Klein–Gordon levels of a spinless particle in the tanh-regularized Coulomb potential, from both sides

In the continuum in two dimensions (ħ = c = 1, unit mass), (E − V)²ψ = (1 − ∇²)ψ with V = −0.9 tanh(r)/r. Bound the lowest positive E for m = 0, |m| = 1 and |m| = 2. Errors are relative to the binding energy 1 − E.

Bounds are rounded outwards (lower ones down, upper ones up). Errors come from the printed numbers.

In each sector, and for any φ(r), completing a square gives 1 − ∇² ≥ M = 1 + φ′ + (2|m| + 1)φ/r − φ². A solution needs (E − V)² ≥ M somewhere, and V ≤ 0, so E ≥ inf L with L = V + √M. From above, a trial energy E < 1 is at or above the level once ⟨(E − V)²⟩ ≥ 1 + ⟨p²⟩ in some state, so any reduced radial function u gives E ≤ ⟨V⟩ + √(1 + ⟨p²⟩ − ⟨V²⟩ + ⟨V⟩²). From a simple start, and with coefficients from convex optimization, each step adds the term that does best and can be rounded and proved in interval arithmetic, with near ties going to the shorter formula. A few of the others, picked by rank, are compared with it, using unrounded and uncertified optima. The tables give L at a few radii, the lower bound's error, and the time to round and prove it. Errors are measured from the middle of a validated node count's interval.

Take m = 0.
1. With φ = 0.6, M = 0.6/r + 0.64 and L ≥ 0.426, tightest at r ≈ 0.93.
2. Adding e^(−r) removes 92% of the error. That gain would be 88% as large with r/(4 + r²) and 39% with r e^(−5r). With φ = 0.787 − 0.787e^(−r), M = 0.787/r + 0.380631 − 0.787e^(−r)/r + 2.025738e^(−r) − 0.619369e^(−2r) and L ≥ 0.554, tightest at r ≈ 1.1 and 3.3.
3. Adding r/(1 + r) removes 74% of the error. That gain would be 98% as large with r/(0.25 + r²) and 17% with r e^(−5r). With φ = 1.5 − 1.497e^(−r) − 0.962r/(1 + r), M = 1.5/r − 1.25 − 1.924/(1 + r) + 2.886r/(1 + r) + 0.962r/(1 + r)² − 0.925444r²/(1 + r)² − 1.497e^(−r)/r + 5.988e^(−r) − 2.880228r e^(−r)/(1 + r) − 2.241009e^(−2r) and L ≥ 0.5626, tightest at r ≈ 0.79 and 2.2.
4. Adding r/(0.25 + r²) removes 40% of the error. That gain would be 64% as large with e^(−5r) and 21% with r/√(25 + r²). With φ = 1.1 − 1.1e^(−r) − 0.4136r/(1 + r) − 0.024r/(0.25 + r²), φ′ + φ/r = 1.1/r + 1.1(r − 1)e^(−r)/r − 0.4136(2 + r)/(1 + r)² − 0.192/(1 + 4r²)² and L ≥ 0.5638, tightest at r ≈ 0.83 and 2.7.
A node count gives 0.5655882 < E < 0.5655883.
step | L(0.1) | L(0.57) | L(1.2) | L(2.3) | L(4) | error | time
1 | 1.680 | 0.487 | 0.442 | 0.566 | 0.664 | 32% | 20 ms
2 | 0.670 | 0.575 | 0.555 | 0.557 | 0.557 | 2.7% | 70 ms
3 | 0.5646 | 0.5637 | 0.5639 | 0.5628 | 0.5940 | 0.69% | 0.2 s
4 | 0.5670 | 0.5649 | 0.5653 | 0.5645 | 0.5743 | 0.41% | 0.2 s
u = √r e^(−0.55r) has ⟨p²⟩ = 0.3025, ⟨V⟩ ≈ −0.5402 and ⟨V²⟩ ≈ 0.3367, so the root is about 1.1214 and E ≤ 0.582 (3.8%). u = √r e^(−0.835√(r² + 2.25)) has ⟨p²⟩ ≈ 0.3189510, ⟨V⟩ ≈ −0.5673460 and ⟨V²⟩ ≈ 0.3572421, so the root is about 1.1329565 and E ≤ 0.565611 (0.0052%). The Schrödinger level, near 0.5915 with its rest mass, is too high by about 6.0%.

Take |m| = 1. As V ≥ −0.9/r, N = ½ + √(1 − 0.81) ≈ 0.935890 gives E ≥ N/√(N² + 0.81) ≥ 0.720 (60%).
1. With φ = 0.59, M = 1.77/r + 0.6519 and L ≥ 0.805, tightest at r ≈ 1.8.
2. Adding r e^(−2r) removes 59% of the error. That gain would be 69% as large with r/(25 + r²). With φ = 0.577 − 0.9r e^(−2r), M = 1.731/r + 0.667071 − 3.6e^(−2r) + 2.8386r e^(−2r) − 0.81r²e^(−4r) and L ≥ 0.8166, tightest at r ≈ 1.4 and ∞.
3. Adding 1/(10 + r) removes 65% of the error. That gain would be 98% as large with e^(−0.1r). With φ = 0.568 − 1.1r e^(−2r) + 0.27/(10 + r), M = 1.704/r + 0.677376 + 0.81/(r(10 + r)) − 0.30672/(10 + r) − 0.3429/(10 + r)² − 4.4e^(−2r) + 3.4496r e^(−2r) + 0.594r e^(−2r)/(10 + r) − 1.21r²e^(−4r) and L ≥ 0.8219, tightest at r ≈ 3.1.
A node count gives 0.8247408 < E < 0.8247409.
step | L(0.7) | L(1.7) | L(3) | L(5) | L(8) | error | time
1 | 1.006 | 0.806 | 0.816 | 0.823 | 0.822 | 11% | 30 ms
2 | 0.8716 | 0.8176 | 0.8223 | 0.8269 | 0.8274 | 4.6% | 70 ms
3 | 0.8576 | 0.8237 | 0.8220 | 0.8238 | 0.8245 | 1.6% | 0.1 s
u = r^(3/2) e^(−0.55r) has ⟨p²⟩ = 0.3025, ⟨V⟩ ≈ −0.30544 and ⟨V²⟩ ≈ 0.11570, so the root is about 1.13141 and E ≤ 0.8260 (0.72%). u = r^(3/2) e^(−0.612√(r² + 1.44)) has ⟨p²⟩ ≈ 0.3117350, ⟨V⟩ ≈ −0.3115199 and ⟨V²⟩ ≈ 0.1175907, so the root is about 1.1363050 and E ≤ 0.824786 (0.026%).

Take |m| = 2. As V ≥ −0.9/r, N = ½ + √(4 − 0.81) ≈ 2.28606 gives E ≥ N/√(N² + 0.81) ≥ 0.93048 (1.1%).
1. With φ = 0.394, M = 1.97/r + 0.844764 and L ≥ 0.9187, tightest at r ≈ 1.9 and ∞.
2. Adding r/(4 + r²) removes 98% of the error. That gain would be 99% as large with r/(2 + r). With φ = 0.363 + 0.22r/(4 + r²), M = 1.815/r + 0.868231 + 1.32/(4 + r²) − 0.15972r/(4 + r²) − 0.4884r²/(4 + r²)² and L ≥ 0.93103, tightest at r ≈ 8.3.
3. Adding e^(−0.2r) removes 30% of the error. That gain would be 80% as large with r/(2 + r). With φ = 0.355 + 0.373r/(4 + r²) − 0.052e^(−0.2r), M = 1.775/r + 0.873975 − 0.26e^(−0.2r)/r + 0.04732e^(−0.2r) − 0.002704e^(−0.4r) + 2.238/(4 + r²) − 0.26483r/(4 + r²) + 0.038792r e^(−0.2r)/(4 + r²) − 0.885129r²/(4 + r²)² and L ≥ 0.9311, tightest at r ≈ 3.5 and 10.
A node count gives 0.9312654 < E < 0.9312655.
step | L(2) | L(4.4) | L(7.1) | L(11) | L(20) | error | time
1 | 0.9189 | 0.9324 | 0.9326 | 0.9300 | 0.9262 | 18% | 30 ms
2 | 0.93377 | 0.93122 | 0.93105 | 0.93108 | 0.93129 | 0.34% | 90 ms
3 | 0.93351 | 0.93112 | 0.93113 | 0.93112 | 0.93155 | 0.24% | 0.2 s
u = r^(5/2) e^(−0.39r) has ⟨p²⟩ = 0.1521, ⟨V⟩ ≈ −0.1399397 and ⟨V²⟩ ≈ 0.0241334, so the root is about 1.0712375 and E ≤ 0.931298 (0.047%). u = r^2.43 e^(−0.379r) has ⟨p²⟩ ≈ 0.1520667, ⟨V⟩ ≈ −0.1398748 and ⟨V²⟩ ≈ 0.0242517, so the root is about 1.0711582 and E ≤ 0.931284 (0.027%).

Without the node counts, the best bounds above put the steps from one of these levels to the next between 0.2562 and 0.2610, and between 0.1063 and 0.1094.